Three different atoms in a one-dimensional trap

Atoms A, B and C of masses 4, 1 and 6 move on a continuous line, each in a harmonic trap with ħ = ω = 1. Pairs repel by gδ(x − x′), with g(AB) = 1, g(AC) = 2 and g(BC) = 0.5. E is the third level of even parity of the internal motion, without the centre of mass's ½.

Bounds are rounded outwards (lower ones down, upper ones up). Gaps come from the printed numbers.

In mass-scaled coordinates this is a plane oscillator, where a pair of reduced mass μ makes a δ line of strength γ = g√μ: 1√(4/5) = 0.89443 for AB, 2√(12/5) = 3.0984 for AC and 0.5√(6/7) = 0.46291 for BC. Each ordering fills a wedge of angle φ, with cos²φ = (4/5) × (12/5)/4² = 3/25 (69.73°) for BAC, cos²φ = (4/5) × (6/7)/1² = 24/35 (34.10°) for ABC and cos²φ = (12/5) × (6/7)/6² = 2/35 (76.17°) for ACB. Free levels are 1, 3, 3, 3, 5, 5, 5, 5, …, and hard cores on all three pairs give 3 + 180°/76.17° in ACB, so 3 ≤ E ≤ 5.364.

In the free states with (2, 0), (1, 1) and (0, 2) quanta along and across AB, √π V = 0.89443 × [[1, 0, 0], [0, 0, 0], [0, 0, 1/2]] + 3.0984 × [[0.4016, −0.1471, 0.1584], [−0.1471, 0.3168, 0.3768], [0.1584, 0.3768, 0.7816]] + 0.46291 × [[0.5196, −0.3470, 0.3233], [−0.3470, 0.6465, 0.0188], [0.3233, 0.0188, 0.3339]] ≈ [[2.379, −0.616, 0.640], [−0.616, 1.281, 1.176], [0.640, 1.176, 3.023]], with eigenvalues 0.340, 2.648 and 3.695, so first order estimates 3 + 2.648/√π = 4.494.

Weinstein weakens each line by letting it act on only n Hermite modes. With G their free resolvent, each negative eigenvalue of 1/γ + G(ε) is a level lifted above ε. Take ε = 3.26 and the mode exp(−x²/2), which leaves 2.76 for the motion across. On one line G = Γ(−1.13)/2Γ(−0.63) = −0.9761. Between lines √π G = Σⱼ C(2j, j) 4⁻ʲ cos²ʲφ/(2j + 1 − ε):
AB and AC: −1/2.26 − (3/50)/0.26 + (27/5000)/1.74 + 0.000540/3.74 + 5.67×10⁻⁵/5.74 + …, so the whole series gives G = −0.3780
AB and BC: −1/2.26 − (12/35)/0.26 + (216/1225)/1.74 + (864/8575)/3.74 + 0.0605/5.74 + …, so G = −0.9096
AC and BC: −1/2.26 − (1/35)/0.26 + (3/2450)/1.74 + (1/17150)/3.74 + 2.92×10⁻⁶/5.74 + …, so G = −0.3112.
On AB, AC and BC, 1/γ + G = [[1.1180 − 0.9761, −0.3780, −0.9096], [−0.3780, 0.3227 − 0.9761, −0.3112], [−0.9096, −0.3112, 2.1602 − 0.9761]], with eigenvalues −1.02, −0.019 and 1.71. Of four free levels under 3.26, two can stay, so E ≥ 3.26. At 3.31, [[0.327, −0.352, −0.782], [−0.352, −0.468, −0.296], [−0.782, −0.296, 1.369]] lifts one of four, too few.

Rayleigh–Ritz with polynomials in each wedge's polar coordinates gives upper bounds. Gaps are relative to the shift from 3, about 0.898.
n | trial functions | lower | upper | gap | time
1 | hard cores | 3.26 | 5.37 | 235% | 0.12 s
2 | 19 | 3.893 | 3.964 | 7.9% | 0.14 s
4 | 61 | 3.89736 | 3.89756 | 0.022% | 0.17 s
8 | 127 | 3.897478 | 3.897516 | 0.0042% | 0.29 s
16 | 271 | 3.897503 | 3.897516 | 0.0014% | 0.58 s
32 | 433 | 3.8975117 | 3.8975156 | 0.00043% | 1.5 s
So 3.8975117 ≤ E ≤ 3.8975156. Eight modes give 3.745 without AB (whose trial ⟨V⟩ is 0.124), 3.322 without AC (whose trial ⟨V⟩ is 0.211) and 3.762 without BC (whose trial ⟨V⟩ is 0.124).

The same methods enclose the other low levels of this symmetry.
level | free | bounds (lower at n = 8) | all cores hard
lowest | 1 | [2.2280, 2.2292] | 1 + 180°/76.17° ≈ 3.363 in ACB
second | 3 | [3.150080, 3.150094] | 1 + 180°/69.73° ≈ 3.581 in BAC
fourth | 3 | [4.0906, 4.0933] | 3 + 180°/69.73° ≈ 5.581 in BAC
fifth | 5 | [5.126873, 5.126897] | 1 + 360°/76.17° ≈ 5.726 in ACB
sixth | 5 | [5.298897, 5.298907] | 1 + 360°/69.73° ≈ 6.163 in BAC

Scaling all couplings:
g(AB), g(AC), g(BC) | lower at n = 16 | upper
0.1, 0.2, 0.05 | 3.1446857 | 3.1446872
0.5, 1, 0.25 | 3.5922922 | 3.5923008
2, 4, 1 | 4.243647 | 4.243742
10, 20, 5 | 5.14694 | 5.14734